Completing the square for a rounded linear potential in three dimensions

(a) A particle in three dimensions has H = −∇² + V with V = 2√(1 + r²) − 2/√(1 + r²) (ħ²/2m = 1). E₀ is its lowest energy with angular momentum ℓ = 1. Bound E₀ from below by factorizing H, and from above by a trial state.
(b) As in (a), with ℓ = 2.
(c) As in (a), with ℓ = 3.

Bounds are rounded outwards (lower ones down, upper ones up). Gaps, and the percentages by which bounds miss, come from the rounded numbers as printed.

(a) Writing ψ = rYf(r), with Y a spherical harmonic, makes f a radial function in 5 dimensions, with ∇²f = f″ + 4f′/r and weight r⁴. Put y = 1/√(1 + r²) ∈ (0, 1], so that y′ = −ry³, r² = 1/y² − 1 and V = 2/y − 2y.

For real W(r), integrating ‖f′ + Wf‖² by parts gives H = A†A + U, with A = d/dr + W and U = V + div W − W², where div W = W′ + 4W/r. As A†A ≥ 0, E₀ ≥ inf U, and a number lies under U if the difference can be written with no negative term.

With W = ary, U = 2/y − a² + (4a − 2)y + a²y² + ay³, and inf U is largest near a = 1.50. For W = 3ry/2,
  div W = 6y + 3y³/2 and W² = 9/4 − 9y²/4
  U = 2/y − 9/4 + 4y + 9y²/4 + 3y³/2
  y(U − 179/40) = 2 − 269y/40 + 4y² + 9y³/4 + 3y⁴/2 = (3/2)(y² + 3y/4 − 5/8)² + (161/32)(y − 37/70)² + 47/5600 ≥ 0
so E₀ ≥ 179/40 > 4.47.

Upper bound. The mean energy of any trial state is at least E₀. Take f = φ = y⁴, so that f′/φ = −4ry². Averaging over the normalized φ², ⟨yⁿ⁺²⟩/⟨yⁿ⟩ = (n + 3)/(n + 8) and ⟨y⟩ = 64/(35π) (a ratio of beta functions), so ⟨1/y⟩ = 32/(5π), ⟨y⟩ = 64/(35π), ⟨y²⟩ = 3/8 and ⟨y⁴⟩ = 3/16. Then
  kinetic = ⟨16y² − 16y⁴⟩ = 6 − 3 = 3
  potential = ⟨2/y − 2y⟩ = 64/(5π) − 128/(35π) = 64/(7π)
and E₀ ≤ 3 + 64/(7π) < 5.92.

So 4.47 ≤ E₀ ≤ 5.92, a gap of 30% of the height above the bottom of the well. Numerically (uncertified) E₀ ≈ 4.870. On the same scale the lower bound misses it by 8.2%, and the upper by 22%. In the numerical state, ⟨A†A⟩ makes up 13% of E₀ − 179/40 and ⟨U − 179/40⟩ the other 87%.

(b) Writing ψ = r²Yf(r), with Y a spherical harmonic, makes f a radial function in 7 dimensions, with ∇²f = f″ + 6f′/r and weight r⁶.

For real W(r), integrating ‖f′ + Wf‖² by parts gives H = A†A + U, with A = d/dr + W and U = V + div W − W², where div W = W′ + 6W/r.

With W = ary, U = 2/y − a² + (6a − 2)y + a²y² + ay³, and inf U is largest near a = 1.62. For W = 3ry/2,
  div W = 9y + 3y³/2 and W² = 9/4 − 9y²/4
  U = 2/y − 9/4 + 7y + 9y²/4 + 3y³/2
  y(U − 71/12) = 2 − 49y/6 + 7y² + 9y³/4 + 3y⁴/2 = y(y − 1/2)²(15/4 + 3y/2) + (83/8)(y − 437/996)² + 263/95616 ≥ 0
so E₀ ≥ 71/12 > 5.91.

With W = r(ay + by²), U = 2/y − a² + (−2ab + 6a − 2)y + (a² − b² + 5b)y² + (2ab + a)y³ + (b² + 2b)y⁴, and inf U is largest near a = 2.19 and b = −1.31. For W = r(9y/4 − 11y²/8),
  div W = 27y/2 − 55y²/8 + 9y³/4 − 11y⁴/4 and W² = 81/16 − 99y/16 − 203y²/64 + 99y³/16 − 121y⁴/64
  U = 2/y − 81/16 + 283y/16 − 237y²/64 − 63y³/16 − 55y⁴/64
  y(U − 49/8) = 2 − 179y/16 + 283y²/16 − 237y³/64 − 63y⁴/16 − 55y⁵/64 = (1 − y)[(y − 2/5)²(49/4 + 351y/64 + 55y²/64) + (1/2)(y − 53/200)² + 391/80000] ≥ 0
so E₀ ≥ 49/8 > 6.12.

Upper bound. Take f = φ = y⁵, so that f′/φ = −5ry². Averaging over the normalized φ², ⟨yⁿ⁺²⟩/⟨yⁿ⟩ = (n + 3)/(n + 10) and ⟨y⟩ = 512/(315π) (a ratio of beta functions), so ⟨1/y⟩ = 256/(35π), ⟨y⟩ = 512/(315π), ⟨y²⟩ = 3/10 and ⟨y⁴⟩ = 1/8. Then
  kinetic = ⟨25y² − 25y⁴⟩ = 15/2 − 25/8 = 35/8
  potential = ⟨2/y − 2y⟩ = 512/(35π) − 1024/(315π) = 512/(45π)
and E₀ ≤ 35/8 + 512/(45π) < 8.00.

So 6.12 ≤ E₀ ≤ 8.00, a gap of 30% of the height above the bottom of the well. Numerically (uncertified) E₀ ≈ 6.341. On the same scale the lower bounds 5.91 and 6.12 miss it by 6.8% and 3.5%, and the upper by 26%. In the numerical state, and for the last W, ⟨A†A⟩ makes up 6% of E₀ − 49/8 and ⟨U − 49/8⟩ the other 94%.

(c) Writing ψ = r³Yf(r), with Y a spherical harmonic, makes f a radial function in 9 dimensions, with ∇²f = f″ + 8f′/r and weight r⁸.

For real W(r), integrating ‖f′ + Wf‖² by parts gives H = A†A + U, with A = d/dr + W and U = V + div W − W², where div W = W′ + 8W/r.

With W = ary, U = 2/y − a² + (8a − 2)y + a²y² + ay³, and inf U is largest near a = 1.73. For W = 5ry/3,
  div W = 40y/3 + 5y³/3 and W² = 25/9 − 25y²/9
  U = 2/y − 25/9 + 34y/3 + 25y²/9 + 5y³/3
  y(U − 29/4) = 2 − 361y/36 + 34y²/3 + 25y³/9 + 5y⁴/3 = (y − 3/8)²(2711/192 + 145y/36 + 5y²/3) + (59/4096 − 5y/1152) ≥ 0
so E₀ ≥ 29/4 = 7.25.

Upper bound. Take f = φ = y^(11/2), so that f′/φ = −11ry²/2. Averaging over the normalized φ², ⟨yⁿ⁺²⟩/⟨yⁿ⟩ = (n + 2)/(n + 11) and ⟨y⟩ = 63π/512 (a ratio of beta functions), so ⟨1/y⟩ = 315π/256, ⟨y⟩ = 63π/512, ⟨y²⟩ = 2/11 and ⟨y⁴⟩ = 8/143. Then
  kinetic = ⟨121y²/4 − 121y⁴/4⟩ = 11/2 − 22/13 = 99/26
  potential = ⟨2/y − 2y⟩ = 315π/128 − 63π/256 = 567π/256
and E₀ ≤ 99/26 + 567π/256 < 10.77.

So 7.25 ≤ E₀ ≤ 10.77, a gap of 46% of the height above the bottom of the well. Numerically (uncertified) E₀ ≈ 7.665. On the same scale the lower bound misses it by 5.4%, and the upper by 41%. In the numerical state, ⟨A†A⟩ makes up 17% of E₀ − 29/4 and ⟨U − 29/4⟩ the other 83%.